3-state Potts model on the close-packed bilayer, with J₁, J₁′, J₂ and J₃

The infinite close-packed bilayer consists of the integer points (x, y, z) with z = 0 or 1 and x − y ≡ z mod 3, with metric R² = x² + xy + y² + 2z². Each site has one of 3 colours s, and H = Σ J δ(sᵢ, sⱼ), counting each pair once, with couplings labelled by symmetry class.

class | R² | example | pairs per site
1 | 3 | (0,0,0) to (1,1,0), Δz = 0 | 3
1′ | 3 | (0,0,0) to (1,0,1), Δz = ±1 | 3/2
2 | 6 | (0,0,0) to (0,2,1) | 3/2
3 | 9 | (0,0,0) to (3,0,0), Δz = 0 | 3

Bound the ground-state energy per site, E₀, for (J₁, J₁′, J₂, J₃) = (8, 8, −2, 7), (3, 1, 1, 1), (4, 2, −1, −1) and (6, −1, 3, 1).

With spatial averages P = ⟨δ(sᵢ, sⱼ)⟩, the energy per site is E = 3J₁P₁ + (3/2)J₁′P₁′ + (3/2)J₂P₂ + 3J₃P₃. An inequality that holds in every state of a small cluster can be averaged over all the cluster's symmetry images. That makes it a linear constraint on these moments in any configuration, periodic or not. Below, a, b, c, … are the values on a cluster's sites, in order, and brackets give the classes of their pairs. Each step adds a constraint that the last optimum violates, and minimizes E again. The steps were picked from a wider search, with the final certificate known.

For (8, 8, −2, 7), E = 24P₁ + 12P₁′ − 3P₂ + 21P₃. Term by term, E ≥ −3 at the moments (P₁, P₁′, P₂, P₃) = (0, 0, 1, 0).
On the centred triangle a (0,0,0), b (3,0,0), c (1,1,0), d (0,3,0) [ac, bc, cd in class 1; ab, ad, bd in 3], unit weights give ⟨Σ N²⟩ = 4 + 6P₁ + 6P₃ ≥ 4+1+1, or L₁ = −1 + 3P₁ + 3P₃ ≥ 0. Here N is the total weight of the sites of one colour, and 3 integers with a given sum have the least Σ N² when as equal as possible. It was −1 at the last optimum; now linear programming gives E ≥ 4 at (0, 0, 1, 1/3).
On the regular tetrahedron a (2,−1,0), b (0,0,0), c (1,1,0), d (1,0,1) [ab, ac, bc in 1; ad, bd, cd in 1′], unit weights give ⟨Σ N²⟩ = 4 + 6P₁ + 6P₁′ ≥ 4+1+1, or L₂ = −1 + 3P₁ + 3P₁′ ≥ 0. It was −1; now E ≥ 5 at (1/3, 0, 1, 0).
On (0,0,0), (1,1,0), (0,2,1) [ab in 1; bc in 1′; ac in 2], weights −1, 1, 1 give ⟨Σ N²⟩ = 3 − 2P₁ + 2P₁′ − 2P₂ ≥ 1, or L₃ = 1 − P₁ + P₁′ − P₂ ≥ 0. It was −1/3; now E ≥ 6 at (1/3, 0, 2/3, 0).
The certificate is E − 6 = 7L₁ + 2L₂ + 3L₃ + 3P₁′, in which no term is negative. From above, a search of periodic cells suggests colour 1 at (2,−1,0), (0,0,0), (4,1,0), (2,1,1), (0,2,1), (1,3,1); colour 2 at (3,0,0), (−1,2,0), (1,4,0), (0,−1,1), (1,0,1), (5,1,1); otherwise colour 3, with periods (3,3,0), (−3,6,0) (18-site cell). Per cell 18 of 54, 0 of 27, 18 of 27 and 0 of 54 pairs are alike, which matches the optimum, so E₀ = 6.
Relative to the ordering energy (a uniformly random configuration’s energy minus this one’s), 18 − 6 = 12, the gap went 75%, 17%, 8.3%, 0, and dropping one constraint reopens it to 42% (L₁), 17% (L₂) or 8.3% (L₃). For general couplings the multipliers are J₃ on L₁, (2J₁ − J₂ − 2J₃)/2 on L₂, −3J₂/2 on L₃ and (3J₁′ + 6J₂ + 6J₃ − 6J₁)/2 on P₁′. Varying J₃ alone, the proof holds for 6 ≤ J₃ ≤ 9. Below 6 the structure is beaten by colour 1 at (0,0,0), (0,2,1); colour 2 at (0,3,0), (2,1,1); otherwise colour 3, with periods (2,2,0), (−2,4,0) (8-site cell), with moments (1/6, 1/6, 1, 1/6).

For (3, 1, 1, 1), E = 9P₁ + (3/2)P₁′ + (3/2)P₂ + 3P₃. With L₁ to L₃, E ≥ 3/2 at (0, 1/3, 0, 1/3).
On the rhombus a (2,−1,0), b (0,0,0), c (3,0,0), d (1,1,0) [ab, ac, ad, bd, cd in 1; bc in 3], unit weights give ⟨Σ N²⟩ = 4 + 10P₁ + 2P₃ ≥ 4+1+1, or L₄ = −1 + 5P₁ + P₃ ≥ 0. It was −2/3; now E ≥ 9/4 at (1/6, 1/6, 0, 1/6).
On the square a (0,0,0), b (1,1,0), c (−1,1,1), d (0,2,1) [ab, cd in 1; ac, bd in 1′; ad, bc in 2], unit weights give ⟨Σ N²⟩ = 4 + 4P₁ + 4P₁′ + 4P₂ ≥ 4+1+1, or L₅ = −1 + 2P₁ + 2P₁′ + 2P₂ ≥ 0. It was −1/3; now E ≥ 5/2 at (1/6, 1/6, 1/6, 1/6).
The certificate is E − 5/2 = (5/8)L₁ + (9/8)L₄ + (3/4)L₅. Take colour 1 at (−1,−1,0), (0,0,0), (4,1,0), (2,2,0), (1,0,1), (5,1,1), (−3,2,1), (1,3,1); colour 2 at (1,−2,0), (−3,0,0), (1,1,0), (3,3,0), (0,−1,1), (−2,0,1), (2,1,1), (3,2,1); otherwise colour 3, with periods (−2,4,0), (9,0,0) (24-site cell). Per cell 12 of 72, 12 of 36, 0 of 36 and 12 of 72 pairs are alike, and the moments are (1/6, 1/3, 0, 1/6), so E₀ = 5/2.
Relative to the ordering energy, 5 − 5/2 = 5/2, the gap went 40%, 10%, 0, and dropping one constraint reopens it to 10% (L₁), 30% (L₄) or 10% (L₅). The simpler choice of colour 1 at (0,0,0), (1,0,1); colour 2 at (3,0,0), (2,1,1), (1,3,1); otherwise colour 3, with periods (2,2,0), (−2,4,0) (8-site cell) has moments (1/6, 5/12, 0, 1/6), so the certificate's nonzero term is L₅ = 1/6, and it lies (3/4)·(1/6) = 1/8 above the lower bound.

For (4, 2, −1, −1), E = 12P₁ + 3P₁′ − (3/2)P₂ − 3P₃. With L₁ to L₅, E ≥ −7/2 at (0, 1/3, 1, 1).
On (0,0,0), (3,0,0), (1,0,1) [ac in 1′; bc in 2; ab in 3], weights 1, −1, 1 give ⟨Σ N²⟩ = 3 + 2P₁′ − 2P₂ − 2P₃ ≥ 1, or L₆ = 1 + P₁′ − P₂ − P₃ ≥ 0. It was −2/3; now E ≥ −5/2 at (0, 1/3, 1/3, 1).
The certificate is E + 5/2 = (1/2)L₂ + (3/2)L₆ + (21/2)P₁ + (3/2)(1 − P₃). Take colour 1 where x ≡ 0 mod 3; colour 2 for 1; otherwise colour 3 (6-site cell). Per cell 0 of 18, 3 of 9, 3 of 9 and 18 of 18 pairs are alike, which matches the optimum, so E₀ = −5/2.
Relative to the ordering energy, 7/2 + 5/2 = 6, the gap went 17%, 0, and dropping one constraint reopens it to 2.1% (L₂) or 17% (L₆). For general couplings the multipliers are (J₁′ + J₂)/2 on L₂, −3J₂/2 on L₆, (6J₁ − 3J₁′ − 3J₂)/2 on P₁ and (3J₂ − 6J₃)/2 on (1 − P₃). Varying J₁′ alone, the proof holds for 1 ≤ J₁′ ≤ 9.

For (6, −1, 3, 1), E = 18P₁ − (3/2)P₁′ + (9/2)P₂ + 3P₃. With L₁ to L₆, E ≥ 3/2 at (0, 1, 0, 1).
On (0,0,0), (1,1,0), (1,0,1) [ab in 1; ac, bc in 1′], weights 1, 1, −1 give ⟨Σ N²⟩ = 3 + 2P₁ − 4P₁′ ≥ 1, or L₇ = 1 + P₁ − 2P₁′ ≥ 0. It was −1; now E ≥ 9/4 at (0, 1/2, 0, 1).
On the sites of L₆, weights −1, 1, 1 give ⟨Σ N²⟩ = 3 − 2P₁′ + 2P₂ − 2P₃ ≥ 1, or L₈ = 1 − P₁′ + P₂ − P₃ ≥ 0. It was −1/2; now E ≥ 5/2 at (1/9, 5/9, 0, 4/9).
On the sites of L₂, weights 1, 1, 1, −1 give ⟨Σ N²⟩ = 4 + 6P₁ − 6P₁′ ≥ 1+1, or L₉ = 1 + 3P₁ − 3P₁′ ≥ 0. It was −1/3; now E ≥ 21/8 at (1/12, 5/12, 0, 7/12).
On a (2,−1,0), b (0,0,0), c (3,0,0), d (1,1,0), e (1,0,1), with [ab] for δ(a, b), add these lines, whose means follow the arrows:
  2([ab] + [bd]) + [ac] + [ad] + [cd] → 7P₁
  −([ae] + [de]) − 2[be] → −4P₁′
  [ce] → P₂
Over 3⁵ states the least sum is −1, so L₁₀ = 1 + 7P₁ − 4P₁′ + P₂ ≥ 0. It was −1/12; now E ≥ 117/44 at (1/11, 9/22, 0, 6/11).
On a (2,−1,0), b (0,0,0), c (3,0,0), d (1,1,0), e (−1,2,0), f (2,2,0), g (0,3,0), k (1,0,1), l (2,1,1), m (0,2,1), add:
  4([ad] + [bd] + [cd] + [de] + [df] + [dg]) + 3([ab] + [ac] + [be] + [cf] + [eg] + [fg]) + 2([kl] + [km] + [lm]) → 48P₁
  −2([dk] + [dl] + [dm]) → −6P₁′
  2([al] + [bm] + [ck] + [ek] + [fm] + [gl]) → 12P₂
  [ae] + [af] + [bc] + [bg] + [cg] + [ef] → 6P₃
Over 3¹⁰ states the least sum is 6, so L₁₁ = −1 + 8P₁ − P₁′ + 2P₂ + P₃ ≥ 0. It was −3/22; now E ≥ 11/4 at (1/6, 1/2, 0, 1/6).
The certificate is E − 11/4 = (9/4)L₄ + (1/4)L₉ + (3/4)L₁₁ + 3P₂. Take colour 1 at (0,0,0), (1,0,1); colour 2 at (1,1,0), (2,1,1); otherwise colour 3, with periods (2,2,0), (−2,4,0) (8-site cell). Per cell 4 of 24, 6 of 12, 0 of 12 and 4 of 24 pairs are alike, which matches the optimum, so E₀ = 11/4.
Relative to the ordering energy, 8 − 11/4 = 21/4, the gap went 24%, 9.5%, 4.8%, 2.4%, 1.7%, 0, and dropping one constraint reopens it to 2.4% (L₄) or 1.7% (L₁₁). Dropping just L₉ costs nothing. As P₁ = 1/6 − (1/2)L₄ − (1/6)L₉ + (1/2)L₁₁ − P₂, any configuration within ε of E₀ has 1/6 − (2/3)ε ≤ P₁ ≤ 1/6 + (2/3)ε.

The searches whose results were kept took 0.6 s.